Power iteration with two-sided bounds for a lattice exciton on a graph of six sites and eight bonds

The bonds ⟨ij⟩ are 1–2, 1–3, 2–4, 2–5, 3–4, 3–5, 4–6, 5–6. An electron hops with amplitude −t and a hole with −t′. They have energy U on the same site and V on bonded sites. Enclose the lowest eigenvalue E₀ for
  (a) t = 2; t′ = 3 on 1–2, 1–3, 4–6, 5–6 and 4 elsewhere; U = −2; V = −1
  (b) t = 2; t′ = 4 on 1–2, 1–3, 4–6, 5–6 and 3 elsewhere; U = −8; V = 0
  (c) t = 2; t′ = 3; U = −6; V = −2

Bounds are rounded outwards (lower ones down, upper ones up). Percentages come from the rounded numbers as printed.

(a) Let ψ depend on the particles' sites, in the order named. No off-diagonal element is positive, so by Perron–Frobenius some ground state is nonnegative and has every symmetry. Up to the site permutations (1 6)(2 4 3 5) and (2 3), the amplitudes (with their weights) are ψ₁ on [1,1] (2), ψ₂ on [1,2] (4), ψ₃ on [1,4] (4), ψ₄ on [1,6] (2), ψ₅ on [2,1] (4), ψ₆ on [2,2] (4), ψ₇ on [2,3] (4), ψ₈ on [2,4] (8), ψ₉ on [2,6] (4). The weight w counts the configurations that share an amplitude. H is symmetric for the squared norm Σ wψ², and ⟨H⟩ = Σ wψ(Hψ)/Σ wψ². On the amplitudes, H acts as
  (Hψ)₁ = −2ψ₁ − 6ψ₂ − 4ψ₅
  (Hψ)₂ = −3ψ₁ − ψ₂ − 8ψ₃ − 2ψ₆ − 2ψ₇
  (Hψ)₃ = −8ψ₂ − 3ψ₄ − 4ψ₈
  (Hψ)₄ = −6ψ₃ − 4ψ₉
  (Hψ)₅ = −2ψ₁ − ψ₅ − 3ψ₆ − 3ψ₇ − 4ψ₉
  (Hψ)₆ = −2ψ₂ − 3ψ₅ − 2ψ₆ − 12ψ₈
  (Hψ)₇ = −2ψ₂ − 3ψ₅ − 12ψ₈
  (Hψ)₈ = −2ψ₃ − 6ψ₆ − 6ψ₇ − ψ₈ − 3ψ₉
  (Hψ)₉ = −2ψ₄ − 4ψ₅ − 6ψ₈

For any positive ψ, E₀ lies between the least and the greatest ratio Hψ/ψ (Collatz–Wielandt), taken entry by entry. A well-chosen constant minus H amplifies the ground state. Apply 1 − H repeatedly, removing common factors. Each row gives valid bounds, rounded outwards, with the first entry that sets each, and the best are kept:
ψ | Hψ | least ratio | greatest ratio
(1, 1, 1, 1, 1, 1, 1, 1, 1) | (−12, −16, −15, −10, −13, −19, −17, −18, −12) | −19.0000 (ψ₆) | −10.0000 (ψ₄)
(13, 17, 16, 11, 14, 20, 18, 19, 13) | (−184, −260, −245, −148, −206, −344, −304, −318, −192) | −17.2000 (ψ₆) | −13.4545 (ψ₄)
(197, 277, 261, 159, 220, 364, 322, 337, 205) | (−2936, −4328, −4041, −2386, −3492, −5986, −5258, −5590, −3220) | −16.5876 (ψ₈) | −14.9035 (ψ₁)
The last ψ has ⟨H⟩ = −47201680/2922552 ≤ −16.1508.

Hence −16.5876 ≤ E₀ ≤ −16.1508, a gap of 3.1% of the trial energy's depth below the best unsymmetrized configuration (at −2). Numerically (uncertified) E₀ ≈ −16.1793, so the lower bound has 93% of the slack.

(b) Now
  (Hψ)₁ = −8ψ₁ − 8ψ₂ − 4ψ₅
  (Hψ)₂ = −4ψ₁ − 6ψ₃ − 2ψ₆ − 2ψ₇
  (Hψ)₃ = −6ψ₂ − 4ψ₄ − 4ψ₈
  (Hψ)₄ = −8ψ₃ − 4ψ₉
  (Hψ)₅ = −2ψ₁ − 4ψ₆ − 4ψ₇ − 4ψ₉
  (Hψ)₆ = −2ψ₂ − 4ψ₅ − 8ψ₆ − 10ψ₈
  (Hψ)₇ = −2ψ₂ − 4ψ₅ − 10ψ₈
  (Hψ)₈ = −2ψ₃ − 5ψ₆ − 5ψ₇ − 4ψ₉
  (Hψ)₉ = −2ψ₄ − 4ψ₅ − 8ψ₈

Apply 2 − H repeatedly:
ψ | Hψ | least ratio | greatest ratio
(1, 1, 1, 1, 1, 1, 1, 1, 1) | (−20, −14, −14, −12, −14, −24, −16, −16, −14) | −24.0000 (ψ₆) | −12.0000 (ψ₄)
(11, 8, 8, 7, 8, 13, 9, 9, 8) | (−184, −136, −112, −96, −142, −242, −138, −158, −118) | −18.6154 (ψ₆) | −13.7142 (ψ₄)
(103, 76, 64, 55, 79, 134, 78, 88, 67) | (−1748, −1220, −1028, −780, −1322, −2420, −1348, −1456, −1130) | −18.0598 (ψ₆) | −14.1818 (ψ₄)
The last ψ has ⟨H⟩ = (−360088 − 370880 − 263168 − 85800 − 417752 − 1297120 − 420576 − 1025024 − 302840)/(21218 + 23104 + 16384 + 6050 + 24964 + 71824 + 24336 + 61952 + 17956) ≤ −16.9658.

Hence −18.0598 ≤ E₀ ≤ −16.9658, a gap of 12% of the trial energy's depth below the best unsymmetrized configuration (at −8). Numerically E₀ ≈ −17.0294, so the lower bound has 94% of the slack.

(c) Now
  (Hψ)₁ = −6ψ₁ − 6ψ₂ − 4ψ₅
  (Hψ)₂ = −3ψ₁ − 2ψ₂ − 6ψ₃ − 2ψ₆ − 2ψ₇
  (Hψ)₃ = −6ψ₂ − 3ψ₄ − 4ψ₈
  (Hψ)₄ = −6ψ₃ − 4ψ₉
  (Hψ)₅ = −2ψ₁ − 2ψ₅ − 3ψ₆ − 3ψ₇ − 4ψ₉
  (Hψ)₆ = −2ψ₂ − 3ψ₅ − 6ψ₆ − 10ψ₈
  (Hψ)₇ = −2ψ₂ − 3ψ₅ − 10ψ₈
  (Hψ)₈ = −2ψ₃ − 5ψ₆ − 5ψ₇ − 2ψ₈ − 3ψ₉
  (Hψ)₉ = −2ψ₄ − 4ψ₅ − 6ψ₈

Apply −1 − H repeatedly:
ψ | Hψ | least ratio | greatest ratio
(1, 1, 1, 1, 1, 1, 1, 1, 1) | (−16, −15, −13, −10, −14, −21, −15, −17, −12) | −21.0000 (ψ₆) | −10.0000 (ψ₄)
(15, 14, 12, 9, 13, 20, 14, 16, 11) | (−226, −213, −175, −116, −202, −347, −227, −259, −166) | −17.3500 (ψ₆) | −12.8888 (ψ₄)
(211, 199, 163, 107, 189, 327, 213, 243, 155) | (−3216, −3089, −2487, −1598, −3040, −5357, −3395, −3977, −2428) | −16.3823 (ψ₆) | −14.9345 (ψ₄)
The last ψ has ⟨H⟩ = −27213876/1697188 ≤ −16.0346.

Hence −16.3823 ≤ E₀ ≤ −16.0346, a gap of 3.5% of the trial energy's depth below the best unsymmetrized configuration (at −6). Numerically E₀ ≈ −16.0585, so the lower bound has 93% of the slack.